Projector identities for a valence-bond solid on an open chain of five sites

H is a sum over bonds i–j of polynomials in x = Sᵢ·Sⱼ (ħ = 1). Enclose its lowest eigenvalue E₀ for
  (a) spins 3/2, 5/2, 2, 5/2, 3/2, with 4x on 1–2, 4–5; 2x³ + 31x² + 153x on 2–3, 3–4
  (b) spins 1, 3/2, 1, 3/2, 1, with 2x on 1–2, 4–5; 2x² + 7x on 2–3, 3–4
  (c) spins 3/2, 5/2, 2, 5/2, 3/2, with 4x on 1–2, 4–5; 2x³ + 31x² + 152x on 2–3, 3–4

(a) On a bond of total spin S, x = [S(S+1) − sᵢ(sᵢ+1) − sⱼ(sⱼ+1)]/2, which gives each term's whole spectrum:
bonds | S | x | term
1–2, 4–5 | 1, 2, 3, 4 | −21/4, −13/4, −1/4, 15/4 | −21, −13, −1, 15
2–3, 3–4 | 1/2, 3/2, 5/2, 7/2, 9/2 | −7, −11/2, −3, 1/2, 5 | −238, −473/2, −234, 169/2, 1790
The least values give E₀ ≥ 2·(−21) + 2·(−238) = −518.

Following Affleck, Kennedy, Lieb and Tasaki, split each spin s into 2s spins ½, put m singlets on each bond, and symmetrize each site. A bond then has S ≤ sᵢ + sⱼ − m. Expanding this state in coherent states shows that its ⟨x⟩ is (sᵢ + 1)(sⱼ + 1) times the mean of Ωᵢ·Ωⱼ for unit vectors with the weight Π(1 − Ωᵢ·Ωⱼ)ᵐ. On a bond in no loop, that mean is −m/(m + 2). In the valence-bond state,
  1–2, 4–5: m = 3 and S ≤ 1, so x = −21/4 and the term is −21
  2–3, 3–4: m = 2 and S ≤ 5/2, so (x + 7)(2x + 11)(x + 3) = 2x³ + 31x² + 152x + 231 vanishes and the term is −231 + x, with ⟨x⟩ = 3·(7/2)·(−1/2) = −21/4
This gives ⟨H⟩ = 2·(−21) + 2·(−945/4) = −1029/2 = −514.5.

Hence −518 ≤ E₀ ≤ −514.5, a gap of 15% of the combined range of the leftover multiples of x (24). Numerically (uncertified) E₀ ≈ −514.7546, so the lower bound has 93% of the slack.

(b) The spectra are
bonds | S | x | term
1–2, 4–5 | 1/2, 3/2, 5/2 | −5/2, −1, 3/2 | −5, −2, 3
2–3, 3–4 | 1/2, 3/2, 5/2 | −5/2, −1, 3/2 | −5, −5, 15
The least values give E₀ ≥ 2·(−5) + 2·(−5) = −20.

In the valence-bond state,
  1–2, 4–5: m = 2 and S ≤ 1/2, so x = −5/2 and the term is −5
  2–3, 3–4: m = 1 and S ≤ 3/2, so (2x + 5)(x + 1) = 2x² + 7x + 5 vanishes and the term is −5
This gives ⟨H⟩ = 2·(−5) + 2·(−5) = −20. The bounds meet, so E₀ = −20.

(c) The spectra are
bonds | S | x | term
1–2, 4–5 | 1, 2, 3, 4 | −21/4, −13/4, −1/4, 15/4 | −21, −13, −1, 15
2–3, 3–4 | 1/2, 3/2, 5/2, 7/2, 9/2 | −7, −11/2, −3, 1/2, 5 | −231, −231, −231, 84, 1785
The least values give E₀ ≥ 2·(−21) + 2·(−231) = −504.

In the valence-bond state,
  1–2, 4–5: m = 3 and S ≤ 1, so x = −21/4 and the term is −21
  2–3, 3–4: m = 2 and S ≤ 5/2, so (x + 7)(2x + 11)(x + 3) = 2x³ + 31x² + 152x + 231 vanishes and the term is −231
This gives ⟨H⟩ = 2·(−21) + 2·(−231) = −504. The bounds meet, so E₀ = −504.